Weighted Anderson clusters for a spin-(3/2, ½, ½, ½, 3/2) Heisenberg strip with five sites, one triangle and one square per cell

Each cell n ∈ ℤ has spins aₙ, bₙ, cₙ, dₙ and fₙ of lengths 3/2, ½, ½, ½ and 3/2 (ħ = 1), and

H = Σₙ [−aₙ·bₙ − aₙ·cₙ + bₙ·fₙ − cₙ·dₙ + cₙ·aₙ₊₁ + dₙ·fₙ + fₙ·aₙ₊₁ + fₙ·cₙ₊₁].

Bound the ground-state energy per cell, e, by sharing each coupling among its copies in a finite cluster, equally and then optimally.

Gaps come from the printed, rounded bounds.

If the translates of K add up to H, then e is at least K's lowest level. All bounds are verified and rounded outwards. On the consecutive sites f₁, a₂, b₂, c₂, d₂, f₂, a₃ (written f₁…a₃), equal shares give

K = −a₂·b₂ − a₂·c₂ + b₂·f₂ − c₂·d₂ + c₂·a₃ + d₂·f₂ + (1/2) (f₁·a₂ + f₂·a₃) + f₁·c₂.

The lowest sectors of K begin at −7.988 for total spin ½ (46 multiplets), −7.757 for 3/2 (74), −6.875 for 5/2 (78) and −5.594 for 7/2 (62). So e ≥ −7.988.

The lowest multiplet has ⟨f₁·a₂⟩ = −3.42 and ⟨f₂·a₃⟩ = −2.35. To first order, moving part of a positive coupling to a copy with a higher mean raises the level. Optimizing and rounding gives

K = −a₂·b₂ − a₂·c₂ + b₂·f₂ − c₂·d₂ + c₂·a₃ + d₂·f₂ + 0.2 f₁·a₂ + 0.8 f₂·a₃ + f₁·c₂.

The lowest sectors of K begin at −7.7544 for total spin ½, −7.733 for 3/2, −7.319 for 5/2 and −6.524 for 7/2. So e ≥ −7.755. This cluster's −7.736 in the table below uses the shares before rounding.

Matrix-product states of bond dimension χ give e ≤ −6.666 (χ = 2), −7.161 (χ = 4), −7.250 (χ = 8), −7.320 (χ = 16), −7.332 (χ = 32) and −7.340 (χ = 48). For 8 of the 11 clusters tried, picked by their results, the table has the lower bound with equal shares, that level's total spin, and the bound with optimized shares. A gap is the distance to −7.340 as a fraction of |e| ≈ 7.340.

cluster | spins | states | equal shares | total spin | gap | optimized | gap | time
f₁…a₃ | 7 | 2048 | −7.988 | ½ | 8.8% | −7.736 | 5.4% | 0.06 s
b₁…d₂ | 8 | 1024 | −8.466 | 2 | 15% | −8.303 | 13% | 0.03 s
a₁…c₂ | 8 | 2048 | −7.840 | 3 | 6.8% | −7.594 | 3.5% | 0.06 s
c₁…f₂ | 8 | 2048 | −8.926 | 0 | 22% | −8.565 | 17% | 0.09 s
d₁…a₃ | 8 | 4096 | −7.818 | 1 | 6.5% | −7.699 | 4.9% | 0.09 s
f₁…b₃ | 8 | 4096 | −8.167 | 1 | 11% | −7.735 | 5.4% | 0.08 s
a₁…d₂ | 9 | 4096 | −7.975 | 7/2 | 8.7% | −7.594 | 3.5% | 0.1 s
a₁…f₂ | 10 | 16384 | −8.281 | 2 | 13% | −7.594 | 3.5% | 5 s

So −7.594 ≤ e ≤ −7.340. The lower bound comes from the row a₁…c₂, whose shares are listed below. The cluster c₁…f₂, which cuts a₁·c₁, b₁·f₁, f₀·c₁ on the left and c₂·a₃, f₂·a₃, f₂·c₃ on the right, leaves an optimized gap of 1.225, which is 4.8 times the 0.254 of a₁…c₂, which cuts c₀·a₁, f₀·a₁, f₀·c₁ on the left and b₂·f₂, c₂·d₂, c₂·a₃ on the right.

On a₁…c₂, the rounded shares below, listed from left to right, prove e ≥ −7.594. At the optimum, some state of the lowest level gives all copies of a term one mean. The means are uncertified.

term | copies' means at equal shares | new shares | common mean at the optimum | trial state
aₙ·bₙ | 0.56, 0.62 | −0.77, −0.23 | 0.517 | 0.430
aₙ·cₙ | 0.16, 0.72 | −1.42, 0.42 | 0.597 | 0.640
bₙ·fₙ | −0.93 | 1 | −0.828 | −0.826
cₙ·dₙ | −0.05 | −1 | 0.015 | −0.013
cₙ·aₙ₊₁ | −1.06 | 1 | −0.826 | −0.687
dₙ·fₙ | −0.99 | 1 | −0.985 | −1.040
fₙ·aₙ₊₁ | −2.84 | 1 | −2.807 | −2.857
fₙ·cₙ₊₁ | −1.05 | 1 | −1.018 | −0.874

With coupling J on bₙ·fₙ, cₙ·aₙ₊₁, dₙ·fₙ, fₙ·aₙ₊₁ and fₙ·cₙ₊₁, the cluster f₁…a₃ has these rounded best shares. The upper bounds use χ ≤ 16.

J | equal-share bound | shares of fₙ·aₙ₊₁ | e ≥ | e ≤
0.25 | −3.124 | 0.08, 0.17 | −3.094 | −2.982
0.5 | −4.656 | 0.1, 0.4 | −4.568 | −4.323
1.5 | −11.499 | 0.25, 1.25 | −11.099 | −10.531
2 | −15.084 | 0.25, 1.75 | −14.508 | −13.827